Freezing one spin at a time: a lower bound for a C₁₁H₁₁ cation with one square in the Hubbard model

The neutral parent is C₁₁H₁₁, with the SMILES [CH2]C(=C)C1=CC(C(=C)C=C)=C1. Its 11 carbons, numbered in that order, have one π orbital each, and the 11 bonds are 1–2–3, 4–5–6–7–8, 9–10, 2–4, 4–11, 6–11 and 7–9. The Hamiltonian is H = −t Σ hᵢⱼ + U Σ nᵢ↑nᵢ↓, where hᵢⱼ = Σσ (c†ᵢσ cⱼσ + h.c.) hops along a bond. Here t = 1 and U = 4, so energies are in units of t.

We bound E₀, the lowest energy of this finite lattice model with 10 π electrons, from below using only 11×11 matrices.

Bounds are rounded outwards (lower ones down, upper ones up), unless marked “about”. Gaps and percentages come from the printed numbers.

The Hückel levels are ±2.368, ±1.798, ±1.307, ±0.672 and 0 (three times), so 10 free electrons leave an open shell, with two in the three orbitals at 0. Minimizing the one-body part and the interaction separately gives about −12.29. From above, the best determinant found, which breaks spin symmetry with |n↑ − n↓| up to 0.88, gives −5.797 and a Lanczos vector of spin 0 over 213,444 determinants gives E₀ ≤ −6.958, a correlation energy of 1.161.

Every multiplet has a state with five electrons of each spin. Write H = H↑ + H↓, where H↑ has the up spins' one-body terms and half of the interaction. The down electrons don't move in H↑ (a Falicov–Kimball model), so its minimum is found by freezing them on five atoms, raising those by 2, and filling the lowest five levels. H↓ has the same minimum. There are 462 patterns, in 245 symmetry classes, and all were bounded in interval arithmetic in 0.02 s. These are the lowest eight and the highest two. A bond is cut if just one of its ends holds a frozen electron.

frozen on | equivalent patterns | bonds cut | moving electrons there | energy ≥
{1, 3, 4, 6, 8} | 1 | 9 | 0.65 | −4.1041
{1, 3, 4, 8, 9} | 1 | 8 | 0.62 | −4.0676
{1, 3, 6, 8, 9} | 1 | 8 | 0.62 | −4.0602
{1, 3, 5, 10, 11} | 1 | 7 | 0.64 | −4.0503
{1, 3, 4, 6, 10} | 1 | 9 | 0.65 | −4.0346
{1, 3, 4, 8, 10} | 1 | 7 | 0.63 | −4.0017
{1, 5, 7, 10, 11} | 2 | 9 | 0.65 | −3.9874
{1, 3, 5, 9, 11} | 1 | 8 | 0.70 | −3.9559
{2, 6, 7, 8, 9} | 1 | 6 | 0.62 | −3.1326
{2, 4, 6, 7, 9} | 1 | 8 | not unique | −3.0643

With {1, 3, 4, 6, 8} frozen, the filled levels are −1.718, −1.359, −0.766, −0.261 and 0, and the next is 1.177. Before rounding, the filled levels add up to the table's first energy, so E₀ ≥ 2×(−4.1041) = −8.2082. That closes 77% of the distance from −12.29 to the upper bound and leaves 108% of the correlation energy.

Nothing yet makes the frozen and the moving electrons share one density, as the two spins do at Sᶻ = 0 in any multiplet. Adding Σ wᵢ(nᵢ↑ − nᵢ↓) to H↑ and subtracting it from H↓ leaves H unchanged, and keeps the halves mirror images. A moving electron now pays wᵢ and a frozen one −wᵢ. The table gives mean densities per spin and atom for the pattern above, each rounded on its own, and tuned values of w, with w₁ = 0.

equivalent atoms | frozen | moving | trial state | w
1, 3 | 1 | 0.09 | 0.48 | 0
2 | 0 | 0.76 | 0.47 | 0.19
4 | 1 | 0.19 | 0.41 | 0.11
5, 11 | 0 | 0.87 | 0.47 | 0.04
6 | 1 | 0.19 | 0.38 | 0.12
7 | 0 | 0.72 | 0.43 | 0.18
8 | 1 | 0.10 | 0.44 | 0.02
9 | 0 | 0.48 | 0.48 | 0.14
10 | 0 | 0.65 | 0.48 | 0.06

lowest patterns now | bonds cut | filled levels' sum ≥ | Σw over the pattern | energy ≥
{4, 6, 8, 9, 10} | 8 | −3.4151 | 0.45 | −3.8651
{1, 3, 4, 6, 10} | 9 | −3.5727 | 0.29 | −3.8627
{1, 3, 4, 6, 9} | 10 | −3.4923 | 0.37 | −3.8623
{1, 3, 4, 6, 8} | 9 | −3.6122 | 0.25 | −3.8622
{1, 3, 4, 6, 7} | 9 | −3.4513 | 0.41 | −3.8613
{5, 7, 8, 10, 11} | 7 | −3.5201 | 0.34 | −3.8601

So E₀ ≥ 2×(−3.8651) = −7.7302, and the gap shrinks by 38%, to 67% of the correlation energy. For other U and electron numbers N the same steps give:

U | N | a lowest pattern at w = 0 | bonds cut | E₀ ≥ | with tuned w | E₀ ≤ (determinant)
−4 | 10 | {2, 5, 7, 10, 11} | 11 | −26.958 | −26.746 | −24.954
0.5 | 10 | {1, 3, 4, 6, 8} | 9 | −11.576 | −11.444 | −11.267
2 | 10 | {1, 3, 4, 6, 8} | 9 | −9.824 | −9.424 | −8.373
8 | 10 | {1, 3, 4, 8, 9} | 8 | −6.443 | −5.991 | −3.755
16 | 10 | {1, 3, 7, 8, 10} | 5 | −5.404 | −4.857 | −2.882
4 | 8 | {1, 3, 5, 8} | 5 | −9.968 | −8.911 | −7.091
4 | 12 | {2, 5, 7, 9, 10, 11} | 9 | −4.209 | −3.731 | −1.797